Boundary terms in a cluster bound for the attractive Hubbard model on the square lattice at n = 2/3

Spin-½ electrons move on an infinite two-dimensional lattice. The bond vectors, in the lattice basis, are (1,0), (0,1). Each site has four bonds.

  H = −Σ_bonds t T_ij + Σ_sites U d_i,

with T_ij = Σ_σ (c†_iσ c_jσ + h.c.), n_i = n_i↑ + n_i↓ and d_i = n_i↑ n_i↓. Here t = 1 and U = −2. There are n = 2/3 electrons per site, and e is the ground-state energy per site.

Take the cluster 00 01 02 10 11, with sites numbered 1 to 5 in that order. Sites are named by position, so 10 is the site at (1,0). Which equalities between the means of equivalent operators raise its lower bound on e most, once the weights of H's own terms are optimized?

Bounds are rounded outwards (lower ones down, upper ones up). Gaps and percentages come from the printed numbers.

Averaging a ground state over the lattice's symmetries keeps its energy and gives equivalent terms equal means. So if a cluster operator h has the same total coefficient, for each type of term, as one cell of H − μ Σ n_i, then e − (2/3)μ = ⟨h⟩, which is at least the lowest level λ of h over all sectors of particle number and Sᶻ. Each bound has its own best μ, and a cluster's means refer to a mixture of the lowest states of h with the right density. The cluster has the bonds 12 14 23 25 45. Equal weights give
  h = −0.4(T_12 + T_14 + T_23 + T_25 + T_45) − 0.4(d_1 + d_2 + d_3 + d_4 + d_5) − μ[0.2(n_1 + n_2 + n_3 + n_4 + n_5)],
and e ≥ −2.3583 at μ ≈ −2.03. The largest sector has 100 states. Some of the means that should agree are (uncertified)
  d_1 0.073, d_2 0.243, d_3 0.201, d_4 0.235, d_5 0.073;
  T_12 0.823, T_14 1.059, T_23 1.309, T_25 0.823, T_45 1.059;
  n_1 0.455, n_2 0.899, n_3 0.691, n_4 0.834, n_5 0.455.
The optimized weights, at μ = −1.53, round to
  h = −(T_12 + T_25)/2 − 0.67(T_14 + T_45)/2 − 0.33 T_23 − 0.47(d_1 + d_5)/2 − 1.27 d_2 + 0.1 d_3 − 0.36 d_4 + 0.26(n_1 + n_5)/2 + 0.9 n_2 + 0.1 n_3 + 0.27 n_4.
With 0, 1, 2, … electrons the lowest levels are about 0.00, −0.54, −1.209, −1.209, −1.212, −1.200, −1.195, −0.90, −0.63, 0.33, 1.06. The proved minimum gives e ≥ −1.2122 − 1.53 × 2/3 = −2.2322. A separate certificate, not shown, has less rounded coefficients, and its own minimum over all particle numbers gives −2.2308.

Upper bounds come from trial states. Uncorrelated sites, filled at random so as to minimize just the on-site terms, have energy −2/3. A BCS state (on-site pair amplitudes up to 0.12) gives e ≤ −1.7272. Separate strips holding 7/8 of the bonds, in matrix-product states of bond dimension 50, give e ≤ −1.5910. A gap is the distance from a lower bound to −1.7272, relative to the energy −2/3 + 1.7272 ≈ 1.0605 gained over the uncorrelated sites.

If operators F and G are equivalent in the lattice, a multiple of F − G may be added to h, and the best one forces ⟨F⟩ = ⟨G⟩. We write P_ij = c†_i↑ c†_i↓ c_j↓ c_j↑ + h.c., X_ij = Σ_σ (c†_iσ c_jσ + h.c.) n_i,−σ, Y_ij = Σ_σ (c†_iσ c_jσ + h.c.)(n_i,−σ − n_j,−σ)² and R_kij = c†_k↑ c†_k↓ (c_i↓ c_j↑ + c_j↓ c_i↑) + h.c. For the five types of operator whose means disagree most, among simple ones on up to three orbitals, imposing just the most violated relation gives
  T_15 − T_35, with mean 0.602: e ≥ −2.2021;
  n_4 T_15 − n_2 T_35, with mean 0.524: e ≥ −2.2147;
  n_3 T_15 − n_1 T_35, with mean 0.520: e ≥ −2.2168;
  Y_15 − Y_35, with mean 0.344: e ≥ −2.2157;
  n_5 T_34 − n_2 T_34, with mean 0.228: e ≥ −2.2277.
Each step below makes such trials and keeps the best, reoptimizing all coefficients. An arrow is a translation, and ~ another symmetry.
step | F | G | their sites | ⟨F⟩, ⟨G⟩ before | both after | lower bound | its rise as a share of the starting gap
1 | T_15 | T_35 | 00 11 ~ 02 11 | 0.844, 0.242 | 0.566 | −2.2021 | 5.7%
2 | R_235 | R_415 | 01 02 11 ~ 10 00 11 | 0.299, 0.054 | 0.256 | −2.1978 | 0.9%
3 | X_53 | X_15 | 11 02 ~ 00 11 | 0.203, 0.057 | 0.127 | −2.1880 | 1.9%
4 | X_54 | X_52 | 11 10 ~ 11 01 | 0.391, 0.283 | 0.337 | −2.1820 | 1.2%
5 | n_1 T_24 | n_2 T_35 | 00 01 10 → 01 02 11 | 0.149, 0.060 | 0.095 | −2.1807 | 0.3%
6 | n_5 T_23 | n_4 T_25 | 11 01 02 ~ 10 01 11 | 0.513, 0.438 | 0.458 | −2.1795 | 0.2%
7 | R_523 | R_425 | 11 01 02 ~ 10 01 11 | 0.190, 0.127 | 0.149 | −2.1790 | 0.1%
8 | n_4 T_23 | n_3 T_45 | 10 01 02 ~ 02 10 11 | 0.718, 0.656 | 0.716 | −2.1782 | 0.2%
9 | X_32 | X_25 | 02 01 ~ 01 11 | 0.380, 0.329 | 0.338 | −2.1766 | 0.3%
10 | R_423 | R_345 | 10 01 02 ~ 02 10 11 | 0.022, −0.053 | 0.0004 | −2.1753 | 0.3%
11 | R_245 | R_325 | 01 10 11 ~ 02 01 11 | 0.174, 0.131 | 0.158 | −2.1743 | 0.2%
12 | P_23 | P_25 | 01 02 ~ 01 11 | 0.173, 0.144 | 0.156 | −2.1734 | 0.2%
13 | d_5 T_12 | d_5 T_23 | 11 00 01 ~ 11 01 02 | 0.108, 0.077 | 0.087 | −2.1722 | 0.2%
14 | X_35 | X_42 | 02 11 ~ 10 01 | 0.193, 0.155 | 0.163 | −2.1718 | 0.1%
15 | n_2 n_3 n_5 | n_1 n_2 n_4 | 01 02 11 → 00 01 10 | 0.157, 0.140 | 0.149 | −2.1716 | 0.04%

Optimizing the weights of H's terms imposes 12 relations and gives −2.2308. Whole families, with S_i the spin at i and S_ij = ½ c†_i σ c_j + h.c. (σ being the Pauli matrices), add to that:
family | more relations | lower bound | share of that gap closed
+ R_kij | 18 | −2.1915 | 7.8%
+ S_k·S_ij | 18 | −2.1927 | 7.6%
+ n_k T_ij | 18 | −2.2009 | 5.9%
+ T_ij | 2 | −2.2020 | 5.7%
+ Y_ij | 6 | −2.2059 | 4.9%
+ S_i·S_j | 6 | −2.2072 | 4.7%
+ n_k S_i·S_j | 18 | −2.2079 | 4.5%
+ d_k T_ij | 18 | −2.2099 | 4.2%
+ P_ij | 6 | −2.2127 | 3.6%
+ X_ij | 16 | −2.2131 | 3.5%
+ d_k S_i·S_j | 18 | −2.2216 | 1.8%
+ d_i d_j | 6 | −2.2254 | 1.1%
+ n_i n_j | 6 | −2.2278 | 0.6%
+ n_i d_j | 16 | −2.2279 | 0.6%
+ n_k n_i n_j | 5 | −2.2297 | 0.2%
+ the families on up to two orbitals together | 64 | −2.1713 | 12%
The first eight families' largest mismatches at the optimized weights are R_135 0.016 against R_315 −0.207; S_3·S_25 −0.031 against S_1·S_25 −0.143; n_4 T_15 0.395 against n_2 T_35 −0.129; T_15 0.844 against T_35 0.242; Y_15 0.495 against Y_35 0.151; S_3·S_5 −0.014 against S_1·S_5 −0.085; n_1 S_3·S_5 −0.004 against n_3 S_1·S_5 −0.061; d_4 T_15 0.064 against d_2 T_35 −0.083.
The last row took 1 s from a warm start, and the 15 chosen relations reach 99.5% of its gain over their starting point.

The gap 0.4441 of the best bound splits among the terms of H by the difference of their uncertified means:
term | coefficient per site | mean in the bound | in the best trial state | part of the gap
d_i | −2 | 0.150 | 0.126 | 0.048
T_ij | −2 | 0.936 | 0.738 | 0.396

Result: −2.1713 ≤ e ≤ −1.7272, a gap of 42%. The lower bound comes from adding the families on up to two orbitals together, by a separate certificate that is not shown.